A moment bootstrap for the Hubbard model on the frustrated diamond chain at n = 2/3

Spin-½ electrons move on an infinite one-dimensional lattice with sites A, B and C in each cell. Each cell's bonds, with the far end's cell offset in brackets, are of two types:
  α (sides): A–B, A–C, B–A(1), C–A(1), with t = 1
  β (short diagonals): B–C, with t = 0.8
Coordination numbers are 4 for A, and 3 for B and C.

  H = −Σ_bonds t T_ij + Σ_sites U d_i,

with T_ij = Σ_σ (c†_iσ c_jσ + h.c.), n_i = n_i↑ + n_i↓ and d_i = n_i↑ n_i↓. Here U = 10. There are n = 2/3 electrons per site, or 2 per cell, and e is the ground-state energy per site. Which families of operators raise the lower bound on e most?

Bounds on e are rounded outwards (lower ones down, upper ones up). Gaps and percentages come from the rounded bounds.

For any operators O_a, the matrix ⟨O_a† O_b⟩ is positive semidefinite. The expectation values (moments) of a ground state averaged over the symmetries of H obey this. So the least energy of all symmetric moments that do, and that have the given density, is a lower bound, which a sum of squares certifies. Sites are named by position, so B1 is site B of cell 1. The equations of motion
  [c↑(A1), H] = −[c↑(B0) + c↑(C0) + c↑(B1) + c↑(C1)] + 10 n↓(A1) c↑(A1),
  [c↑(B0), H] = −[c↑(A0) + c↑(A1)] + 10 n↓(B0) c↑(B0) − 0.8 c↑(C0)
suggest which O to try.

Positive density matrices on single bonds, kept throughout, give e ≥ −1.59479. At that optimum the amplitudes g = ⟨c†_i↑ c_j↑⟩ around site A have Σg² = 4 × 0.3024² ≈ 0.366, above Pauli's limit ⟨n↑⟩(1 − ⟨n↑⟩) = 0.3497 × 0.6503 ≈ 0.227. Operators are taken from windows: those of radius 0 to 4, counted in bonds, around the site A0 hold 1, 5, 7, 11 and 13 sites. Taking as O every c_i and c†_i in the largest window gives −1.38556. That optimum has Σg² = 4 × 0.2247² ≈ 0.202. The site is empty, spin up, spin down or doubly occupied with probabilities 0.224, 0.3835, 0.3835 and 0.009, for which Cauchy–Schwarz allows 0.3835(√0.224 + √0.009)² ≈ 0.124, so no state has these moments. Adding b_iσ = (2n_i,−σ − 1)c_iσ gives −1.09830. With windows of radius 0, 1, 2, 3 and 4 this bound is −1.59479, −1.24825, −1.11750, −1.10073 and −1.09830.

Upper bounds come from trial states. Uncorrelated sites, filled at random so as to minimize just the on-site terms, have energy 0. A Hartree–Fock state (local spins up to 0.37, hardly any net spin) gives e ≤ −0.72828. Matrix-product states of bond dimension 16, 40 and 100 give e ≤ −1.01376, −1.01889 and −1.01893. A gap is the distance from a lower bound to −1.01893, relative to the energy 1.01893 gained over the uncorrelated sites.

Each round now tries every remaining family and keeps the best. One-site operators fill the window of radius 2, and the others that of radius 1, which has 6 bonds. Here a pair i, j is a bond; l is two bonds from i; ñ_i = n_i − 1; S is the spin. Adjoints and all spin components are included. The 4-site ρ is the density matrix of the sites A0 B0 C0 A1. A ground state also has ⟨[H, O]⟩ = 0, which is tried for number-conserving O of low degree whose equation needs no new moments. Each entry is the rise of the rounded lower bound, in percent of the distance 0.07937 from −1.09830 to the upper bound, and 0 stands for anything under 0.05.
family | new moments at first | round 1 | round 2 | round 3 | round 4 | round 5 | round 6
{n_i, n_i², S_i, c†_i c_j} | 61 | 0.4 | 0 | 0 | 0 | 0 | 0
{c_i c_i, c_i c_j} | 25 | 0 | 0 | 0 | 0 | 0 | 0
ñ_i c_j | 74 | 22.9 | 5.3 | 5.5 | 0.8 | kept | kept
S_i c_j | 81 | 47.2 | kept | kept | kept | kept | kept
c†_i c_j c_j | 77 | 4.2 | 4.7 | 5.9 | 0.6 | 0.8 | kept
S_i S_j | 12 | 0 | 0 | 0 | 0 | 0 | 0
S_i b_j | 81 | 18.3 | 11.7 | 11.1 | kept | kept | kept
c†_i c_l | 15 | 0 | 0 | 0 | 0 | 0 | 0
c_i c_l | 10 | 0 | 0 | 0 | 0 | 0 | 0
4-site ρ | 283 | 37.8 | 11.8 | kept | kept | kept | kept
⟨[H, O]⟩ = 0 | 0 | 0.7 | 0.1 | 2.0 | 0.8 | 0.6 | 1.0
Once 4-site ρ is in, the gain from ⟨[H, O]⟩ = 0 grows from 0.1% to 2.0%. Most of what 4-site ρ offered in round 1 is also supplied by S_i c_j. Most of what ñ_i c_j offered in round 1 is also supplied by S_i c_j.

In the ladder each row adds to those above it. The last columns are some uncertified means at one optimum. Sums and limits use their unrounded values.
added | moments | largest matrix | seconds for this solve alone | lower bound | gap | d_i on A | d_i on B and C | T_ij on α | S_i·S_j on α | S_i·S_j on β | Σg² | its Cauchy–Schwarz limit
bonds only | 22 | 4 | <0.1 | −1.59479 | 57% | 0.046 | 0.026 | 1.209 | −0.208 | −0.187 | 0.366 | 0.196
c_i | 35 | 13 | <0.1 | −1.38556 | 36% | 0.009 | 0.008 | 0.899 | −0.282 | −0.150 | 0.202 | 0.124
b_i | 64 | 26 | <0.1 | −1.09830 | 7.8% | 0.016 | 0.014 | 0.738 | −0.258 | −0.241 | 0.136 | 0.158
S_i c_j | 145 | 38 | 0.1 | −1.06083 | 4.1% | 0.020 | 0.014 | 0.727 | −0.113 | −0.265 | 0.132 | 0.171
4-site ρ | 415 | 38 | 0.9 | −1.05149 | 3.2% | 0.021 | 0.015 | 0.725 | −0.114 | −0.272 | 0.131 | 0.172
S_i b_j | 497 | 50 | 1 | −1.04271 | 2.3% | 0.022 | 0.016 | 0.723 | −0.111 | −0.278 | 0.131 | 0.174
ñ_i c_j | 581 | 62 | 1 | −1.04205 | 2.3% | 0.022 | 0.016 | 0.722 | −0.111 | −0.278 | 0.130 | 0.174
c†_i c_j c_j | 675 | 74 | 1 | −1.04140 | 2.2% | 0.022 | 0.016 | 0.722 | −0.110 | −0.280 | 0.130 | 0.174
⟨[H, O]⟩ = 0 | 675 | 74 | 2 | −1.04063 | 2.1% | 0.022 | 0.016 | 0.723 | −0.111 | −0.279 | 0.131 | 0.175
all the others at once | 740 | 74 | 2 | −1.04045 | 2.1% | 0.022 | 0.016 | 0.723 | −0.110 | −0.279 | 0.131 | 0.175
A spin with four neighbours has Σ_j S_i·S_j ≥ −1.5. In the row 'b_i', site A holds a spin with probability 0.671, which allows −1.007, yet the sum is −1.033. The later rows respect this to 0.01 at that site.

From the bound −1.04063 after round 6, leaving out c_i costs 0.07485; b_i costs 0.04082; S_i c_j costs 0.01125; 4-site ρ costs 0.00418; S_i b_j costs 0.00389; ñ_i c_j costs 0.00096; c†_i c_j c_j costs 0.00092; ⟨[H, O]⟩ = 0 costs 0.00077.

The gap 0.02152 of the best bound splits among the terms of H by the difference of their uncertified means:
term | coefficient per site | mean in the bound | in the best trial state | part of the gap
d_i on A | 10/3 | 0.02225 | 0.02057 | −0.0056
d_i on B and C | 20/3 | 0.01622 | 0.01654 | 0.0021
T_ij on α bonds | −4/3 | 0.72250 | 0.70845 | 0.0187
T_ij on β bonds | −4/15 | 0.97289 | 0.94946 | 0.0062
These approximate parts add up to 0.0214.

Result: −1.04045 ≤ e ≤ −1.01893, a gap of 2.1%. The best mean-field energy found, −0.72828, is too high by 0.29065 to 0.31217.